Closed-form bounds for [6]helicene in the Hubbard model

The molecule is C₂₆H₁₆, with the SMILES c1ccc2c(c1)ccc1ccc3ccc4ccc5ccccc5c4c3c12. Its 26 carbons, numbered in that order, have one π orbital each, and the 31 bonds are 1–2–3–4–5–6, 7–8–…–26, 1–6, 4–26, 5–7, 9–26, 12–25, 15–24 and 18–23. The Hamiltonian is H = −t Σ hᵢⱼ + U Σ nᵢ↑nᵢ↓, where hᵢⱼ = Σσ (c†ᵢσ cⱼσ + h.c.) hops along a bond. Here t = 1 and U = 8, so energies are in units of t.

We bracket E₀, the lowest energy of this finite lattice model with 26 π electrons, from the bond graph and its spectrum. Working figures are rounded, while bounds come from interval arithmetic.

Bounds are rounded outwards (lower ones down, upper ones up), and working figures to the nearest. Gaps and percentages come from the printed bounds, and a percentage after “at least” is rounded down.

The graph is bipartite, with the 13 atoms 1, 3, 5, 8, 10, 12, 14, 16, 18, 20, 22, 24 and 26 on one sublattice and 13 on the other, so by Lieb's theorem the ground state has spin 0. Its adjacency matrix A has no zero eigenvalues, and the eigenvalues are ±x, where y = x² solves y¹³ − 31y¹² + 419y¹¹ − … − 441 = 0. So x = 2.579939, 2.342661, 2.070153, 1.819453, 1.582601, 1.461780, 1.353333, 1.201645, 1.164797, 0.860752, 0.792216, 0.565073 and 0.546319. Dropping the repulsion gives E₀ ≥ −2Σx ≥ −36.682.

At half filling the repulsion equals 4Σ(nᵢ − 1)². Give each atom all of its repulsion and half of each hop. Its d neighbours act as one orbital with hopping √d/2, so that star's lowest energy is 2 − √(4 + d). With 16 of degree 2 and 10 of degree 3, E₀ ≥ −16×0.4495 − 10×0.6458 = −13.6500.

Langer and Mattis's bound splits H − 52 by spin, into two copies of Tσ + 2Σsᵢ(nᵢσ − ½), where Tσ is one spin's hopping and sᵢ = 2nᵢ,−σ − 1 = ±1 is conserved. With s the diagonal matrix of those signs, each is at least −½tr√(A² + 4 − 2(As + sA)). Changing sign on one sublattice reverses only the last term, so by concavity it can be dropped:
E₀ ≥ 52 − tr√(A² + 4) ≈ 52 − 2(3.2644 + 3.0803 + 2.8785 + 2.7038 + 2.5504 + 2.4773 + 2.4149 + 2.3332 + 2.3145 + 2.1774 + 2.1512 + 2.0783 + 2.0733) = −12.9950, and the certified bound is E₀ ≥ −12.995.

Counting closed walks avoids the eigenvalues. From tr A² = 62, Jensen's inequality gives E₀ ≥ 52 − 26√(31/13 + 4) ≥ −13.697. The graph has 31 bonds, 46 two-bond paths, 70 three-bond paths, 10 three-armed stars and six 6-cycles, so tr A⁴ = 2×31 + 4×46 = 246 and tr A⁶ = 2×31 + 12×46 + 6×70 + 12×10 + 12×6 = 1226. The Gauss rule with these moments of y = x² has nodes at the roots of 319y² − 2078y + 1937, 1.1272 and 5.3869, with weights 18.3251 and 7.6749. It can only overestimate √(y + 4), whose fourth derivative is negative, so E₀ ≥ −13.009, which recovers 98% of the 0.702 that Jensen lost.

For upper bounds, let the two spins fill the negative levels of −A with opposite staggered potentials ±Δ. At Δ = 3.7, with ω = √(x² + Δ²), each eigenvalue ±x contributes −x²/ω to the hopping energy and Δ/ω to the total staggered moment.

x | eigenvalues | ω | x²/ω | Δ/ω
2.579939 | 2 | 4.510664 | 1.475633 | 0.820278
2.342661 | 2 | 4.379276 | 1.253189 | 0.844889
2.070153 | 2 | 4.239756 | 1.010797 | 0.872692
1.819453 | 2 | 4.123155 | 0.802883 | 0.897371
1.582601 | 2 | 4.024255 | 0.622383 | 0.919425
1.461780 | 2 | 3.978291 | 0.537115 | 0.930048
1.353333 | 2 | 3.939735 | 0.464882 | 0.939149
1.201645 | 2 | 3.890238 | 0.371173 | 0.951099
1.164797 | 2 | 3.879014 | 0.349767 | 0.953851
0.860752 | 2 | 3.798802 | 0.195034 | 0.973991
0.792216 | 2 | 3.783861 | 0.165864 | 0.977837
0.565073 | 2 | 3.742901 | 0.085310 | 0.988538
0.546319 | 2 | 3.740116 | 0.079801 | 0.989274

The hopping energy is −14.827662, and the moment per atom is m = 0.9275725. Each atom's double occupancy is (1 − mᵢ²)/4, and uneven moments only lower the total, so this spin-density wave's repulsion is at most 52(1 − m²) ≈ 7.259681, and E₀ ≤ −7.567. A self-consistent unrestricted determinant reaches −7.577, with |n↑ − n↓| = 0.94 (1, 2, 3, 6, 7, 8, 10, 11, 13, 14, 16, 17, 19, 20, 21, 22) and 0.91 (4, 5, 9, 12, 15, 18, 23, 24, 25, 26) on the atoms in brackets.

A product of singlets puts the six-electron ground state on the hexagons {1, 2, 3, 4, 5, 6}, {9, 10, 11, 12, 25, 26} and {15, 16, 17, 18, 23, 24} (at most −2.0481 each) and the two-electron one on 7–8, 13–14, 19–20 and 21–22 (4 − √20 = −0.4721 each). The other nine bonds average to zero, so E₀ ≤ −8.032.

With the product of singlets, −12.995 ≤ E₀ ≤ −8.032, a gap of 62% of that state's binding energy from separate atoms. A matrix-product state of bond dimension 200 reaches −9.734, so at least 34% of that gap is on the upper side. Redoing the closed-form constructions at other U, with Δ retuned (to 0, the free determinant, for U ≤ 2), gives:

U | E₀ ≥ | ≤ spin-density wave | ≤ product of singlets | gap to the best of these
0.5 | −33.612 | −33.431 | −28.887 | 0.54%
1 | −30.892 | −30.181 | −26.049 | 2.4%
2 | −26.368 | −23.681 | −21.172 | 11%
4 | −19.994 | −14.222 | −14.319 | 40%
16 | −7.332 | −3.851 | −4.165 | 76%